Zero-range trimers of two identical ⁵²Cr bosons and one ²³Na atom

Two identical ⁵²Cr bosons and one ²³Na atom are at rest in the continuum, with orbital angular momentum L = 0. Units are such that ħ²/2m = 23/52 and 1. The ⁵²Cr–²³Na pairs alone have zero-range s-wave forces, which act only while the third particle's wave number q is below Λ = 1. The scattering length is a = −20, −200, −3000, ∞, 5000, 300 or 40. Enclose the trimers' energies E = −B.

Bounds and ranges are rounded outwards (lower ends down, upper ends up), with λ rounded up. Percentage excesses and successive ratios come from the printed bounds.

Counting levels. Below the dimer threshold, the number of levels under −B equals the number of eigenvalues above 1 of the Skorniakov–Ter-Martirosian kernel K(q, q′) on 0 < q < Λ (Birman–Schwinger). With k = ħ²/2m, a pair ij and its spectator l have kinetic energy κp² + νq², where κ = kᵢ + kⱼ and ν = kₗ + kᵢkⱼ/κ, and d(q) is the pair's inverse scattering amplitude. Passing a particle k from a pair κ to a pair κ′ contributes w/(π sin φ) times the Legendre function Q₀(z) = artanh(1/z), where sin φ = k/√(κκ′) and w counts the exchanges:
⁵²Cr–²³Na has κ = 75/52 and ν ≈ 0.7490, so d(q) = √(0.5193q² + (52/75)B) − 1/a;
w = 1 and sin φ ≈ 0.6933 give K ≈ 0.4591 Q₀[((75/52)q² + (75/52)q′² + B)/(2qq′)]/√(d(q) d(q′)).
These decimals are rounded, and everything is calculated from the unrounded κ, ν and sin φ.

Scale invariance. At B = 1/a = 0 and without the cut-off, K multiplies q^(is − 1/2) by 2w sinh(φs)/[s sin 2φ cosh(πs/2)]. At s = 0 and φ ≈ 0.76610 this becomes 2wφ/sin 2φ, which is at most λ = 1.534. It falls to 1 at s₀ ∈ [0.66700, 0.66701], so when every a is infinite there is an Efimov tower, with energy ratios tending to exp(2π/s₀) ≈ 1.233×10⁴. Since Q₀ is positive and falls as B grows, Schur's test rules out levels below −B if d(q) ≥ λq√(ν/κ) for all q < Λ. Take a = 300, where the threshold is at B ≈ 1.603×10⁻⁵. The worst q is Λ, so B ≤ κ(λΛ√(ν/κ) + 1/a)² − νΛ² ≤ 1.03.

Sharper tests. A trace of K² or K⁴ below 1 also excludes levels. For two-sided bounds, K is interpolated at n Gauss points on each of about 8 panels (more at shallower depths). Analyticity bounds the error in the Hilbert–Schmidt norm by a δ ∝ 3⁻ⁿ, and no eigenvalue moves by more. For the lowest level:
test | B ≥ | B ≤ | its excess over the best lower bound | time
Schur's test | – | 1.03 | 50851% | <0.01 s
tr K² < 1 | – | 0.00392 | 94% | 0.04 s
tr K⁴ < 1 | – | 0.00216 | 6.8% | 0.04 s
n = 7, δ ≈ 0.19 | 0.00013 | 0.017 | 741% | 0.05 s
n = 10, δ ≈ 0.0069 | 0.0018 | 0.0023 | 14% | 0.05 s
n = 14, δ ≈ 8.5×10⁻⁵ | 0.002019 | 0.002024 | 0.12% | 0.06 s
n = 19, δ ≈ 3.5×10⁻⁷ | 0.00202154 | 0.00202158 | 0.0020% | 0.09 s
At that level K's largest eigenvalues in size are about 1.000, 0.398, 0.150, 0.059 and 0.025; all but the 1 are slack in the traces. As the depth below threshold shrinks, the three highest eigenvalues rise (uncertified; the trace runs over all, unrounded):
depth | first | second | third | tr K²
0.2 | 0.3670 | 0.0415 | 0.00557 | 0.1365
0.02 | 0.7351 | 0.1908 | 0.0512 | 0.5797
0.002 | 1.000 | 0.3984 | 0.1504 | 1.186
0.0002 | 1.196 | 0.6203 | 0.2891 | 1.924
2×10⁻⁵ | 1.410 | 0.8653 | 0.4608 | 3.032
2×10⁻⁷ | 2.212 | 1.182 | 0.6953 | 6.985
2×10⁻⁹ | 2.525 | 1.225 | 0.7333 | 8.655

The spectrum, with n = 19 (14 for the last column) and up to five levels. Depths are measured from the threshold.
a | threshold B | depths of the levels | any other is shallower than
−20 | 0 | none found | 7×10⁻¹²
−200 | 0 | [0.0008154, 0.0008155] | 7×10⁻¹²
−3000 | 0 | [0.001449, 0.001450] | 7×10⁻¹²
∞ | 0 | [0.0014991, 0.0014992]; [1.2144×10⁻⁷, 1.2145×10⁻⁷]; [9.8473×10⁻¹², 9.8486×10⁻¹²] | 7×10⁻¹²
5000 | 5.769×10⁻⁸ | [0.001528, 0.001529]; [4.227×10⁻⁷, 4.228×10⁻⁷]; [1.103×10⁻¹⁰, 1.104×10⁻¹⁰] | 7×10⁻¹²
300 | 1.603×10⁻⁵ | [0.002005, 0.002006]; [5.625×10⁻⁶, 5.626×10⁻⁶] | 2×10⁻⁹
40 | 0.0009014 | [0.005609, 0.005610]; [1.241×10⁻⁷, 1.243×10⁻⁷] | 9×10⁻⁸
At a = ∞ successive ratios lie in [12343, 12346] and [12330, 12334], against the limit of about 1.233×10⁴. At a = −200 and −3000 the trimer is Borromean, as no pair binds.